A one-dimensional cluster ABCD with contact forces

The real line holds one particle A of mass 2, one particle B of mass 2, one particle C of mass 1 and a fixed centre D. H = Σpᵢ²/2mᵢ + Σgᵢⱼδ(xᵢ − xⱼ) over six pairs (ħ = 1), where g(AB) = −4, g(AC) = −3, g(AD) = −2, g(BC) = 1, g(BD) = −2 and g(CD) = −4. Is ABCD stable, and where is the bottom E of its spectrum?

Decimal bounds, including those on the margin of stability, are rounded outwards (lower ones down, upper ones up). Percentages come from the printed bounds.

A pair of reduced mass μ has the cusp exp(−κ|x|), with κ = −μg: κ(AB) = 4 × 1 = 4, κ(AC) = 3 × 2/3 = 2, κ(AD) = 2 × 2 = 4, κ(BC) = −1 × 2/3 = −2/3, κ(BD) = 2 × 2 = 4 and κ(CD) = 4 × 1 = 4. So AB is bound at −½ × 4 × 4 = −8, AC is bound at −½ × 2 × 3 = −3, AD is bound at −½ × 4 × 2 = −4, BD is bound at −½ × 4 × 2 = −4 and CD is bound at −½ × 4 × 4 = −8.

Share each particle's kinetic energy equally among its attractive pairs (three for A, two for B, two for C), which then have reduced masses μ(AB) = 12/5, μ(AC) = 3/2, μ(AD) = 6, μ(BD) = 4 and μ(CD) = 2. Dropping the BC repulsion leaves E ≥ −Σμg²/2 = −1239/20 = −61.9500.

Barta: E is at least the least Hψ/ψ of any positive ψ. The product ψ of the six cusps cancels every δ, and decays in each gap at the rate a = Σκ of the pairs spanning it. With vᵢ = −∂ᵢ ln ψ/mᵢ, the twelve orderings up to reflection have
ordering | a | v | Hψ/ψ = −Σ½mv² | probability
ABCD | 10, 28/3, 12 | −5, 1/3, −8/3, 0 | −86/3 | 0.0536
ABDC | 10, 28/3, 16/3 | −5, 1/3, 0, 16/3 | −118/3 | 0.1205
ACBD | 10, 34/3, 12 | −5, −4/3, −1/3, 0 | −26 | 0.0441
ACDB | 10, 34/3, 22/3 | −5, −4/3, 0, 11/3 | −118/3 | 0.0722
ADBC | 10, 14, 16/3 | −5, 0, 13/3, 16/3 | −58 | 0.0803
ADCB | 10, 14, 22/3 | −5, 0, 20/3, 11/3 | −182/3 | 0.0584
BACD | 22/3, 28/3, 12 | −11/3, −1, −8/3, 0 | −18 | 0.0730
BADC | 22/3, 28/3, 16/3 | −11/3, −1, 0, 16/3 | −86/3 | 0.1643
BCAD | 22/3, 14, 12 | −11/3, −20/3, 1, 0 | −110/3 | 0.0487
BDAC | 22/3, 34/3, 16/3 | −11/3, 0, 3, 16/3 | −110/3 | 0.1353
CABD | 16/3, 34/3, 12 | −16/3, −3, −1/3, 0 | −70/3 | 0.0827
CBAD | 16/3, 14, 12 | −16/3, −13/3, 1, 0 | −34 | 0.0669
The least value, in ADCB, proves E ≥ −182/3 ≥ −60.6667. The probabilities go as 1/Πa, and averaging with their unrounded values gives E ≤ −30938/873 ≤ −35.4387.

The v need not be a gradient. Squaring ∂ᵢ + mᵢvᵢ proves E ≥ −max Σ½mv² whenever the separation speeds of two neighbours, before and after their exchange, add up to at least −2g: 8 for AB, 6 for AC, 4 for AD, −2 for BC, 4 for BD and 8 for CD. The centre D keeps v = 0. The optimum rounds to this, with v reversed and negated in mirror images.
ordering | v | Σ½mv²
ABCD | −5.59, −0.36, −3.36, 0 | 37.0225
ABDC | −5.1, −0.43, 0, 4.64 | 36.9597
ACBD | −5.84, −1.98, −0.98, 0 | 37.0262
ACDB | −5.02, −2.32, 0, 3.02 | 37.012
ADBC | −3.82, 0, 3.57, 4.41 | 37.06135
ADCB | −3.57, 0, 5.68, 2.84 | 36.9417
BACD | −5.23, −2.46, −2.7, 0 | 37.0495
BADC | −4.62, −1.29, 0, 5.3 | 37.0535
BCAD | −3.81, −6.67, −0.43, 0 | 36.94545
BDAC | −3.4, 0, 2.71, 6.01 | 36.96415
CABD | −6.26, −4.12, −0.6, 0 | 36.9282
CBAD | −5.52, −4.66, −0.18, 0 | 36.9832
In BDAC, for instance, BD has 3.4 + 0.6 = 4 with DBAC, DA has 2.71 + 1.29 = 4 with BADC and AC has 3.3 + 2.7 = 6 with BDCA. Hence E ≥ −37.06135.

For an upper bound, let the rate in a gap depend freely on the two groups that it separates: a = 9.6 for A–BCD, 7.6 for B–ACD, 5.3 for C–ABD, 13.7 for D–ABC, 10.6 for AB–CD, 11.8 for AC–BD and 13.5 for AD–BC.
ordering | probability, rounded to sum to 1 | v | Σ½mv² | contacts Σga
ABCD | 0.0475 | −4.8, −0.5, −3.1, 0 | 28.10 | −38.4 + 10.6 − 54.8 = −82.6
ABDC | 0.1228 | −4.8, −0.5, 0, 5.3 | 37.34 | −38.4 − 21.2 − 21.2 = −80.8
ACBD | 0.0427 | −4.8, −2.2, −0.95, 0 | 26.36 | −28.8 + 11.8 − 27.4 = −44.4
ACDB | 0.0769 | −4.8, −2.2, 0, 3.8 | 39.90 | −28.8 − 47.2 − 15.2 = −91.2
ADBC | 0.0964 | −4.8, 0, 4.1, 5.3 | 53.90 | −19.2 − 27 + 5.3 = −40.9
ADCB | 0.0673 | −4.8, 0, 5.9, 3.8 | 54.89 | −19.2 − 54 + 7.6 = −65.6
BACD | 0.0600 | −3.8, −1.5, −3.1, 0 | 21.50 | −30.4 − 31.8 − 54.8 = −117
BADC | 0.1551 | −3.8, −1.5, 0, 5.3 | 30.74 | −30.4 − 21.2 − 21.2 = −72.8
BCAD | 0.0471 | −3.8, −5.9, −0.1, 0 | 31.86 | 7.6 − 40.5 − 27.4 = −60.3
BDAC | 0.1393 | −3.8, 0, 3.25, 5.3 | 39.05 | −15.2 − 23.6 − 15.9 = −54.7
CABD | 0.0773 | −5.3, −3.25, −0.95, 0 | 25.51 | −15.9 − 47.2 − 27.4 = −90.5
CBAD | 0.0676 | −5.3, −4.1, −0.1, 0 | 30.87 | 5.3 − 54 − 27.4 = −76.1
The unrounded entries give E ≤ −35.9671, and sums of 3, 8 and 24 such functions give −36.0674, −36.2740 and −36.4077 (1.3 s).

Against E ≤ −36.4077, relative gaps are 70% for shared kinetic energy, 67% for Barta and 1.6% for the unrounded v, whose bound is −36.9961 (30 ms). Dropping the BC repulsion lowers that to −39.903. Uncertified, the optimum's multipliers (and the trial state) give probability 0.141 (0.147) to BADC, 0.145 (0.141) to BDAC and 0.127 (0.124) to ABDC, the trial state's three likeliest orderings, while ⟨δ⟩ is 5.29 (5.18) for AB, 3.81 (3.66) for AC, 6.54 (6.46) for AD, 2.68 (2.76) for BC, 5.85 (5.89) for BD and 4.83 (4.78) for CD.

The same bound on the fragments gives thresholds of at least −22.2223 for C + ABD, at least −20.4555 for B + ACD, −16 for AB + CD, at least −10.2883 for A + BCD, at least −10.2296 for D + ABC, −7 for AC + BD and −4 for AD + BC. So ABCD is stable, by at least 14.1854, or about 39% of |E|.